Temple and Schur bounds for Cu₃Mn₂ as a 5-site fragment of the triangular lattice

Sites 1, 5 are Mn²⁺ (s = 5/2); sites 2, 3, 4 are Cu²⁺ (s = 1/2). H = Σ J Sᵢ·Sⱼ over 5 bonds (model values, cm⁻¹):
J = 30 on 1–4, 3–4, 4–5
J = 20 on 2–3
J = 15 on 1–3
Bound E(S), the lowest energy of total spin S, and find the ground state's spin.

Bounds are rounded outwards (lower ones down, upper ones up), and the squared elements w and the terms of Schur's sum are rounded up. Errors and differences come from the printed numbers.

With S(…) summing spins, H is H₀ = 15 S₁·S₃ + 30 S(1,3,5)·S₄ plus V = 20 S₂·S₃. If S(1,3), S(1,3,5) and S(1,3,4,5) have spins a, b and c, H₀ has Kambe's levels ε = 7.5 a(a+1) − 15 b(b+1) + 15 c(c+1) − 82.5. Also 20 S₂·S₃ ≥ −20×(1/2)×(1/2 + 1) = −15.

By Weyl, a sector's nth level is at least its nth ε − 15; ρ is this bound for n = 2. Its first Kambe state has ⟨H⟩ = η ≥ E, where each bond of V adds J × projection factors × the dot product of the groups it joins. V's squared elements w to other states follow from 6j symbols, and only nonzero ones are listed. Temple gives E ≥ η − Σw/(ρ − η) if η < ρ. The Schur complement gives E ≥ L if L < ρ and Σ w/(ε − 15 − L) ≤ η − L.

S = 9/2, 7 multiplets: (a, b, c) = (2, 9/2, 4) at ε = −108.75, (3, 11/2, 5) at −78.75, (3, 9/2, 4) at −63.75, (2, 7/2, 4) at 26.25, …
  η = −108.75 + 20×(−11/135)×2, between −112.0093 and −112.0092, and ρ = −93.75.
  To (3, 11/2, 5) at −78.75: w = 20²×9/40 = 90
  To (3, 9/2, 4) at −63.75: w = 20²×11/729 < 6.0357
  To (2, 7/2, 4) at 26.25: w = 20²×1/5832 < 0.068588
  To (2, 9/2, 5) at 41.25: w = 20²×11/8100 < 0.54321
  To (3, 7/2, 4) at 71.25: w = 20²×1/29160 < 0.013718
  To (3, 9/2, 5) at 86.25: w = 20²×1/1296 < 0.30865
  Temple: E ≥ −112.0093 − 96.969866/18.2592 ≥ −117.33.
  Schur: L = −116.19 works, as 90/22.44 + 6.0357/37.44 + 0.068588/127.44 + 0.54321/142.44 + 0.013718/172.44 + 0.30865/187.44 ≤ 4.0107 + 0.1613 + 0.0006 + 0.0039 + 0.0001 + 0.0017 = 4.1783 ≤ 4.1807.

S = 7/2, 8 multiplets: (a, b, c) = (2, 9/2, 4) at ε = −108.75, (2, 7/2, 3) at −93.75, (3, 9/2, 4) at −63.75, (3, 7/2, 3) at −48.75, …
  η = −108.75 + 20×(−11/135)×(−5/2), between −104.676 and −104.675, and ρ = −108.75.
  To (2, 7/2, 3) at −93.75: w = 20²×175/10368 < 6.752
  To (3, 9/2, 4) at −63.75: w = 20²×275/11664 < 9.431
  To (3, 7/2, 3) at −48.75: w = 20²×35/10368 < 1.351
  To (2, 7/2, 4) at 26.25: w = 20²×25/93312 < 0.1072
  To (3, 7/2, 4) at 71.25: w = 20²×5/93312 < 0.02144
  Temple fails, as η ≥ ρ.
  Schur: L = −110.09 works, as 6.752/1.34 + 9.431/31.34 + 1.351/46.34 + 0.1072/121.34 + 0.02144/166.34 ≤ 5.039 + 0.301 + 0.03 + 0.001 + 0.001 = 5.372 ≤ 5.414.

S = 5/2, 8 multiplets: (a, b, c) = (2, 7/2, 3) at ε = −93.75, (2, 5/2, 2) at −78.75, (3, 7/2, 3) at −48.75, (3, 5/2, 2) at −33.75, …
  η = −93.75 + 20×(−13/168)×(−2) = −7615/84, between −90.655 and −90.654, and ρ = −93.75.
  To (2, 5/2, 2) at −78.75: w = 20²×5/168 < 11.91
  To (3, 7/2, 3) at −48.75: w = 20²×20/441 < 18.15
  To (3, 5/2, 2) at −33.75: w = 20²×5/504 < 3.969
  To (2, 5/2, 3) at 11.25: w = 20²×1/1176 < 0.3402
  To (3, 5/2, 3) at 56.25: w = 20²×1/3528 < 0.1134
  Temple fails, as η ≥ ρ.
  Schur: L = −96.19 works, as 11.91/2.44 + 18.15/32.44 + 3.969/47.44 + 0.3402/92.44 + 0.1134/137.44 ≤ 4.882 + 0.56 + 0.084 + 0.004 + 0.001 = 5.531 ≤ 5.535.

Diagonalization certifies −115.1707 ≤ E(9/2) ≤ −115.1706. Errors from that upper end, relative to η − E ≈ −112.0092 + 115.1706 = 3.1614, with Schur and Ritz keeping the lowest Kambe states exactly:
  Weyl: ≥ −123.75 (271%)
  Temple: ≥ −117.33 (68%)
  1 state: ≥ −116.19 (32%), ≤ −112.0092 (100%)
  2 states: ≥ −115.269 (3.1%), ≤ −114.97 (6.3%)
  3 states: ≥ −115.1718 (0.038%), ≤ −115.1622 (0.27%)
  5 states: ≥ −115.1708 (<0.01%), ≤ −115.1690 (0.051%)
Second-order perturbation theory, −112.0092 − 90/30 − 6.0357/45 − 0.068588/135 − 0.54321/150 − 0.013718/180 − 0.30865/195 ≈ −115.149, is too high by 0.68% of η − E.

For other spins Weyl gives E(11/2) ≥ −93.75 from (3, 11/2, 5), E(3/2) ≥ −93.75 from (2, 5/2, 2), E(1/2) ≥ −78.75 from (2, 3/2, 1), and no less for the rest. So S = 9/2 is lowest, by between −110.09 + 115.1706 = 5.0806 and −104.675 + 115.1707 = 10.4957 cm⁻¹.